A sum of squares for three coupled anharmonic coordinates

(a) A particle in three dimensions has H = −∇² + V with V = x⁴/2 + y⁴/4 + y²z²/4 + x²y/2 + y²/4 + z² (ħ²/2m = 1). E₀ is its lowest energy. Enclose E₀ between a sum of squares and a Gaussian.
(b) As in (a), with V = x⁴ + y⁴/4 + y²z²/4 + x²y/2 + y²/4 + z².
(c) As in (a), with V = 4x⁴ + y⁴/4 + y²z²/4 + x²y/2 + y²/4 + z².

Bounds are rounded outwards (lower ones down, upper ones up). Gaps and percentages come from the rounded numbers as printed.

(a) For any real vector field W, H = ΣAᵢ†Aᵢ + U with Aᵢ = ∂ᵢ + Wᵢ and U = V + div W − |W|². So E₀ ≥ min U.

W = (2x/3, 2y/3, 2z/3) has div W = 2 and |W|² = 4x²/9 + 4y²/9 + 4z²/9, so
  U = x⁴/2 + y⁴/4 + y²z²/4 + x²y/2 − 4x²/9 − 7y²/36 + 5z²/9 + 2
    = (1/2)(x² + y/2 − 4/9)² + (1/4)(y² − 8/9)² + y²z²/4 + (1/8)(y + 8/9)² + 5z²/9 + 130/81
and E₀ ≥ 130/81 > 1.60.

W = (2x/3, 2y/3, z) has div W = 7/3 and |W|² = 4x²/9 + 4y²/9 + z², so
  U = x⁴/2 + y⁴/4 + y²z²/4 + x²y/2 − 4x²/9 − 7y²/36 + 7/3
    = (1/2)(x² + y/2 − 4/9)² + (1/4)(y² − 8/9)² + y²z²/4 + (1/8)(y + 8/9)² + 157/81
and E₀ ≥ 157/81 > 1.93.

W = (2x/3, 2y/3 + 1/6, z) has div W = 7/3 and |W|² = 4x²/9 + 4y²/9 + z² + 2y/9 + 1/36, so
  U = x⁴/2 + y⁴/4 + y²z²/4 + x²y/2 − 4x²/9 − 7y²/36 − 2y/9 + 83/36
    = (1/2)(x² + y/2 − 4/9)² + (1/4)(y² − 13/18)² + y²z²/4 + y²/24 + 299/144
and E₀ ≥ 299/144 > 2.07.

W = (3x/4, x²/4 + 3y/4, z) has div W = 5/2 and |W|² = x⁴/16 + 3x²y/8 + 9x²/16 + 9y²/16 + z², so
  U = 7x⁴/16 + y⁴/4 + y²z²/4 + x²y/8 − 9x²/16 − 5y²/16 + 5/2
    = (7/16)(x² − y²/35 + 3y/35 − 47/70)² + (699/2800)(y² + y/233 − 496/699)² + (1/40)(xy + x)² + y²z²/4 + (203/9320)(y + 967/812)² + 167299/77952
and E₀ ≥ 167299/77952 > 2.14.

Upper bound. Let ψ² be Gaussian with variances (α, β, δ) and mean (0, y₀, 0), so that its kinetic energy is 1/(4α) + 1/(4β) + 1/(4δ). Here ⟨V⟩ = 3α²/2 + y₀⁴/4 + 3y₀²β/2 + 3β²/4 + y₀²δ/4 + βδ/4 + y₀α/2 + y₀²/4 + β/4 + δ. With α = 1/2, β = 1/2, δ = 1/2 and y₀ = 0, E₀ ≤ (1/2 + 1/2 + 1/2) + (3/8 + 3/16 + 1/16 + 1/8 + 1/2) = 11/4 = 2.75.

So 2.14 ≤ E₀ ≤ 2.75, a gap of 23% of the zero-point energy. Numerically (uncertified) E₀ ≈ 2.686. On the same scale the lower bounds 1.60, 1.93, 2.07 and 2.14 miss it by 40%, 28%, 23% and 20%, and the upper by 2.4%.

(b) W = (3x/4, 3y/4, 3z/4) has div W = 9/4 and |W|² = 9x²/16 + 9y²/16 + 9z²/16, so
  U = x⁴ + y⁴/4 + y²z²/4 + x²y/2 − 9x²/16 − 5y²/16 + 7z²/16 + 9/4
    = (x² + y/4 − 9/32)² + (1/4)(y² − 9/8)² + y²z²/4 + (3/16)(y + 3/8)² + 7z²/16 + 117/64
and E₀ ≥ 117/64 > 1.82.

W = (x, y/2, z) has div W = 5/2 and |W|² = x² + y²/4 + z², so
  U = x⁴ + y⁴/4 + y²z²/4 + x²y/2 − x² + 5/2
    = (x² + y/4 − 1/2)² + (1/4)(y² − 2/3)² + y²z²/4 + (13/48)(y + 6/13)² + 487/234
and E₀ ≥ 487/234 > 2.08.

W = (x, 2y/3 + 1/6, z) has div W = 8/3 and |W|² = x² + 4y²/9 + z² + 2y/9 + 1/36, so
  U = x⁴ + y⁴/4 + y²z²/4 + x²y/2 − x² − 7y²/36 − 2y/9 + 95/36
    = (x² + y/4 − 1/2)² + (1/4)(y² − 13/18)² + y²z²/4 + (5/48)(y + 2/15)² + 14623/6480
and E₀ ≥ 14623/6480 > 2.25.

W = (x, x²/4 + 3y/4, z) has div W = 11/4 and |W|² = x⁴/16 + 3x²y/8 + x² + 9y²/16 + z², so
  U = 15x⁴/16 + y⁴/4 + y²z²/4 + x²y/8 − x² − 5y²/16 + 11/4
    = (15/16)(x² + y/15 − 8/15)² + (1/4)(y² − 29/40)² + y²z²/4 + (11/240)(y + 8/11)² + 163869/70400
and E₀ ≥ 163869/70400 > 2.32.

Upper bound. Here ⟨V⟩ = 3α² + y₀⁴/4 + 3y₀²β/2 + 3β²/4 + y₀²δ/4 + βδ/4 + y₀α/2 + y₀²/4 + β/4 + δ. With α = 1/3, β = 1/2, δ = 1/2 and y₀ = 0, E₀ ≤ (3/4 + 1/2 + 1/2) + (1/3 + 3/16 + 1/16 + 1/8 + 1/2) = 71/24 < 2.96.

So 2.32 ≤ E₀ ≤ 2.96, a gap of 22% of the zero-point energy. Numerically (uncertified) E₀ ≈ 2.913. On the same scale the lower bounds 1.82, 2.08, 2.25 and 2.32 miss it by 38%, 29%, 23% and 20%, and the upper by 1.6%.

(c) W = (x, y, z) has div W = 3 and |W|² = x² + y² + z², so
  U = 4x⁴ + y⁴/4 + y²z²/4 + x²y/2 − x² − 3y²/4 + 3
    = 4(x² − y²/32 − 5/32)² + (63/256)(y² − 101/63)² + (1/4)(xy + x)² + y²z²/4 + 143/63
and E₀ ≥ 143/63 > 2.26.

W = (5x/3, 2y/3, z) has div W = 10/3 and |W|² = 25x²/9 + 4y²/9 + z², so
  U = 4x⁴ + y⁴/4 + y²z²/4 + x²y/2 − 25x²/9 − 7y²/36 + 10/3
    = 4(x² − y²/32 − 109/288)² + (63/256)(y² − 37/63)² + (1/4)(xy + x)² + y²z²/4 + 1517/567
and E₀ ≥ 1517/567 > 2.67.

W = (5x/3, 2y/3 + 1/12, z) has div W = 10/3 and |W|² = 25x²/9 + 4y²/9 + z² + y/9 + 1/144, so
  U = 4x⁴ + y⁴/4 + y²z²/4 + x²y/2 − 25x²/9 − 7y²/36 − y/9 + 479/144
    = 4(x² + y/16 − 509/1440)² + (1/4)(y² − 53/90)² + y²z²/4 + x²/20 + (27/320)(y + 7/18)² + 2209/810
and E₀ ≥ 2209/810 > 2.72.

Upper bound. Here ⟨V⟩ = 12α² + y₀⁴/4 + 3y₀²β/2 + 3β²/4 + y₀²δ/4 + βδ/4 + y₀α/2 + y₀²/4 + β/4 + δ. With α = 1/4, β = 1/2, δ = 1/2 and y₀ = 0, E₀ ≤ (1 + 1/2 + 1/2) + (3/4 + 3/16 + 1/16 + 1/8 + 1/2) = 29/8 < 3.63.

So 2.72 ≤ E₀ ≤ 3.63, a gap of 26% of the zero-point energy. Numerically (uncertified) E₀ ≈ 3.543. On the same scale the lower bounds 2.26, 2.67 and 2.72 miss it by 36%, 25% and 23%, and the upper by 2.5%.